Is the CCSD density matrix that of any state? Hydrogen selenide (H₂Se) with H1–Se–H2 at 165°, (6e, 5o)

The model geometry is C2v, with these bond lengths in Å: each Se–H 1.47. Angle: H1–Se–H2 91°. From there the angle H1–Se–H2 is set to 165°. H is the Coulomb Hamiltonian of 6 electrons in the 5 natural orbitals of a ¹A₁ CASSCF/cc-pVDZ solution, with 15 inner orbitals (8 a₁, 1 a₂, 3 b₁, 3 b₂) kept full. This finite model is defined by its integrals in double precision, and its lower bounds say nothing about the continuum.

Orbitals (C2v labels; main atomic weights):
1 (b₁): Se 4pπ
2 (a₁): σ(Se–H); Se 4p 58%, H 1s 30%
3 (b₂): σ(Se–H); Se 4p 52%, H 1s 46%
4 (a₁): σ*(Se–H); H 1s 59%, Se 4s 21%
5 (b₂): σ*(Se–H); H 1s 50%, Se 4p 46%

The determinant Φ with occupations |22200⟩ lies at −2400.8506 hartree. E is H's lowest singlet eigenvalue, in millihartree (mEh) from there, and −E will be called the correlation energy. Which positivity conditions do the CCSD moments break, and does that take the CCSD energy below E?

Energy bounds are rounded outwards (lower ones down, upper ones up), and the Hartree–Fock, MP2, CCSD and CCSD(T) energies towards E. The bounds' gaps, and the percentages that follow, come from the printed numbers, and are rounded up where marked ≤.

⟨H⟩ is linear in the one- and two-electron density matrices (the moments), so its minimum under conditions that every state obeys is a lower bound, here certified in interval arithmetic. The minimizing moments are called the optimum. With annihilators a, occupations n = a†a and their total N, ⟨B†B⟩ ≥ 0 for any linear combination B of monomials aa (D), a†a† (Q) or a†a (G). For aaa (T1) or a†aa (T2), the three-electron terms cancel in ⟨B†B + BB†⟩ ≥ 0. The moments are spin-invariant, and obey the sum rules ⟨X(N − 6)⟩ = ⟨XS_z⟩ = 0 for X = 1 or a†a.

Full CI (18 ¹A₁ functions) gives a state Ψ with the leading weights |22200⟩ 0.958, |22020⟩ 0.015, |20220⟩ 0.012, |21111⟩ 0.011, |22002⟩ 0.0017, |02220⟩ 0.0015. Ψ proves E ≤ −42.136 and is numerically exact, so a lower bound's gap to that is its own slack. MP2, CCSD (iterated from the CISD amplitudes) and CCSD(T) are floating-point values for the same H, on the restricted Hartree–Fock solution that Φ relaxes to. Its HOMO–LUMO gap is 0.45 hartree. In mEh from Φ, it lies at −0.338, MP2 at −25.851, CCSD at −41.971 and CCSD(T) at −42.069.

The CCSD moments are symmetrized matrix elements between its left (Λ) and right states. They obey the sum rules and give its energy, but since the two states differ, squares need not be positive. Like the optima, they are uncertified. In this selection, n with no arrow counts both spins, and S is an orbital's spin.
rounded mean of | Ψ | CCSD | DQG+T1+T2 | DQG
n₁ | 1.997 | 1.997 | 1.997 | 1.996
n₂ | 1.963 | 1.963 | 1.963 | 1.961
n₃ | 1.955 | 1.956 | 1.955 | 1.956
n₄ | 0.069 | 0.068 | 0.069 | 0.070
n₅ | 0.016 | 0.016 | 0.016 | 0.017
a†₄↑a†₄↓a₃↓a₃↑ | −0.120 | −0.119 | −0.120 | −0.119
a†₄↑a†₄↓a₂↓a₂↑ | −0.109 | −0.108 | −0.109 | −0.112
a†₅↑a†₅↓a₃↓a₃↑ | −0.042 | −0.042 | −0.042 | −0.048
S₂·S₃ | −0.008 | −0.008 | −0.008 | −0.008

An eigenvalue is the least value of a condition's mean square over B with coefficients of norm 1. For the CCSD moments:
condition | eigenvalue | its operator B
D | −0.00004 | 1.00 a₅↓a₅↑ + …
Q | −0.00002 | 0.70 a†₂↑a†₃↓ − 0.70 a†₂↓a†₃↑ + …
G | −0.00004 | 0.69 a†₂↑a₅↑ + 0.69 a†₂↓a₅↓ − 0.13 a†₃↑a₄↑ − 0.13 a†₃↓a₄↓ + …
T1 | −0.00002 | 0.70 a₅↓a₄↑a₁↑ − 0.70 a₅↑a₄↓a₁↑ + …
T2 | −0.00014 | 0.48 n₅↓a₄↑ + 0.45 n₄↓a₄↑ + 0.40 n₅↑a₄↑ − 0.29 a†₃↑a₅↑a₂↑ − 0.26 a†₃↓a₅↑a₂↓ + …

CCSD violates D, for example on orbitals 3 [σ(Se–H)] and 4, 5 [σ*(Se–H)]. Take B₁ = a₃↓a₃↑, B₂ = a₄↓a₄↑ and B₃ = a₅↓a₅↑.
rounded mean of | Ψ | CCSD
B₁†B₁ = n₃↑n₃↓ | 0.971755 | 0.972078
B₂†B₂ = n₄↑n₄↓ | 0.028809 | 0.028366
B₃†B₃ = n₅↑n₅↓ | 0.002433 | 0.002361
B₁†B₂ = a†₃↑a†₃↓a₄↓a₄↑ | −0.119584 | −0.118952
B₁†B₃ = a†₃↑a†₃↓a₅↓a₅↑ | −0.041543 | −0.041510
B₂†B₃ = a†₄↑a†₄↓a₅↓a₅↑ | 0.007697 | 0.007977
For B = B₁ − 10B₂ + 49B₃, the last column gives ⟨B†B⟩ = 0.972078 + 100×0.028366 + 2401×0.002361 + 20×0.118952 − 98×0.041510 − 980×0.007977 = −0.028961, against 0.471694 in Ψ.

CCSD violates Q, for example on orbitals 2 [σ(Se–H)] and 4, 5 [σ*(Se–H)]. Take B₁ = a†₅↑a†₅↓, B₂ = a†₄↑a†₄↓ and B₃ = a†₂↑a†₂↓.
rounded mean of | Ψ | CCSD
B₁†B₁ = (1−n₅↑)(1−n₅↓) = 1 − n₅↑ − n₅↓ + n₅↑n₅↓ | 0.986064 | 0.986178
B₂†B₂ = (1−n₄↑)(1−n₄↓) = 1 − n₄↑ − n₄↓ + n₄↑n₄↓ | 0.959721 | 0.960172
B₃†B₃ = (1−n₂↑)(1−n₂↓) = 1 − n₂↑ − n₂↓ + n₂↑n₂↓ | 0.012967 | 0.012748
B₁†B₂ = a₅↓a₅↑a†₄↑a†₄↓ = a†₄↑a†₄↓a₅↓a₅↑ | 0.007697 | 0.007977
B₁†B₃ = a₅↓a₅↑a†₂↑a†₂↓ = a†₂↑a†₂↓a₅↓a₅↑ | −0.023643 | −0.024510
B₂†B₃ = a₄↓a₄↑a†₂↑a†₂↓ = a†₂↑a†₂↓a₄↓a₄↑ | −0.108706 | −0.108228
For B = B₁ + 5B₂ + 44B₃, the last column gives ⟨B†B⟩ = 0.986178 + 25×0.960172 + 1936×0.012748 + 10×0.007977 − 88×0.024510 − 440×0.108228 = −0.026824, against 0.248947 in Ψ.

CCSD violates G, for example on orbitals 2, 3 [σ(Se–H)] and 4, 5 [σ*(Se–H)]. Take B₁ = a†₅↑a₂↓, B₂ = a†₄↑a₃↓ and B₃ = a†₂↑a₅↓.
rounded mean of | Ψ | CCSD
B₁†B₁ = n₂↓(1−n₅↑) = n₂↓ − n₂↓n₅↑ | 0.97703 | 0.97721
B₂†B₂ = n₃↓(1−n₄↑) = n₃↓ − n₃↓n₄↑ | 0.96124 | 0.96163
B₃†B₃ = (1−n₂↑)n₅↓ = n₅↓ − n₂↑n₅↓ | 0.00392 | 0.00378
B₁†B₂ = a†₂↓a₅↑a†₄↑a₃↓ = −a†₂↓a†₄↑a₅↑a₃↓ | −0.00814 | −0.00822
B₁†B₃ = a†₂↓a₅↑a†₂↑a₅↓ = −a†₂↑a†₂↓a₅↓a₅↑ | 0.02364 | 0.02451
B₂†B₃ = a†₃↓a₄↑a†₂↑a₅↓ = −a†₂↑a†₃↓a₅↓a₄↑ | −0.05595 | −0.05567
For B = B₁ − 2B₂ − 36B₃, the last column gives ⟨B†B⟩ = 0.97721 + 4×0.96163 + 1296×0.00378 + 4×0.00822 − 72×0.02451 − 144×0.05567 = −0.02571, against 0.17599 in Ψ.

CCSD violates T1, for example on orbitals 1 [Se 4pπ], 2, 3 [σ(Se–H)] and 4, 5 [σ*(Se–H)]. Take B₁ = a₃↓a₂↑a₁↑, B₂ = a₃↑a₂↓a₁↑ and B₃ = a₅↓a₄↑a₁↑ (braces are anticommutators).
rounded mean of | Ψ | CCSD
{B₁†, B₁} = n₁↑n₂↑n₃↓ + (1−n₁↑)(1−n₂↑)(1−n₃↓) = 1 − n₁↑ − n₂↑ − n₃↓ + n₁↑n₂↑ + n₁↑n₃↓ + n₂↑n₃↓ | 0.963190 | 0.963499
{B₂†, B₂} = n₁↑n₂↓n₃↑ + (1−n₁↑)(1−n₂↓)(1−n₃↑) | 0.963190 | 0.963499
{B₃†, B₃} = n₁↑n₄↑n₅↓ + (1−n₁↑)(1−n₄↑)(1−n₅↓) | 0.005907 | 0.005687
{B₁†, B₂} = [n₁↑ + (1−n₁↑)]a†₂↑a†₃↓a₃↑a₂↓ = a†₂↑a†₃↓a₃↑a₂↓ | −0.005636 | −0.005645
{B₁†, B₃} = [n₁↑ + (1−n₁↑)]a†₂↑a†₃↓a₅↓a₄↑ = a†₂↑a†₃↓a₅↓a₄↑ | 0.055950 | 0.055669
{B₂†, B₃} = [n₁↑ + (1−n₁↑)]a†₂↓a†₃↑a₅↓a₄↑ = a†₂↓a†₃↑a₅↓a₄↑ | −0.049566 | −0.049233
For B = 6B₁ − 5B₂ − 102B₃, the last column gives ⟨B†B + BB†⟩ = 36×0.963499 + 25×0.963499 + 10404×0.005687 + 60×0.005645 − 1224×0.055669 − 1020×0.049233 = −0.076829, against 1.509058 in Ψ.

The lower bounds L are:
conditions | L | gap over −E | seconds
DQ | −53.273 | 26% | 0.01
DQG | −42.771 | 1.5% | 0.03
DQG+T1 | −42.238 | 0.24% | 0.04
DQG+T1+T2 | −42.138 | ≤ 0.0048% | 0.09
Each comes with an identity ⟨H⟩ − L = a sum of squares, which holds for any moments that obey the sum rules. Split by condition, the certificates found give, in mEh:
certificate | moments | D | Q | G | T1 | T2 | rounding | ⟨H⟩ − L
DQ | Ψ | 2.597 | 8.539 | – | – | – | 0.001 | 11.137
DQ | CCSD | 2.800 | 8.503 | – | – | – | −0.001 | 11.302
DQG | Ψ | 0.130 | 0.083 | 0.421 | – | – | 0.001 | 0.635
DQG | CCSD | 0.201 | 0.137 | 0.463 | – | – | −0.001 | 0.800
DQG+T1 | Ψ | 0.006 | 0.014 | 0.037 | 0.045 | – | 0.000 | 0.102
DQG+T1 | CCSD | 0.033 | 0.033 | 0.123 | 0.078 | – | 0.000 | 0.267
DQG+T1+T2 | Ψ | 0.000 | 0.000 | 0.000 | 0.000 | 0.001 | 0.001 | 0.002
DQG+T1+T2 | CCSD | 0.000 | 0.005 | 0.001 | 0.011 | 0.151 | −0.001 | 0.167

CCSD is at least 0.165 mEh above E (about 0.39% of −E), although no state has its moments. CCSD(T) is at least 0.067 mEh above E (about 0.16% of −E). MP2 is at least 16.285 mEh above E (about 39% of −E).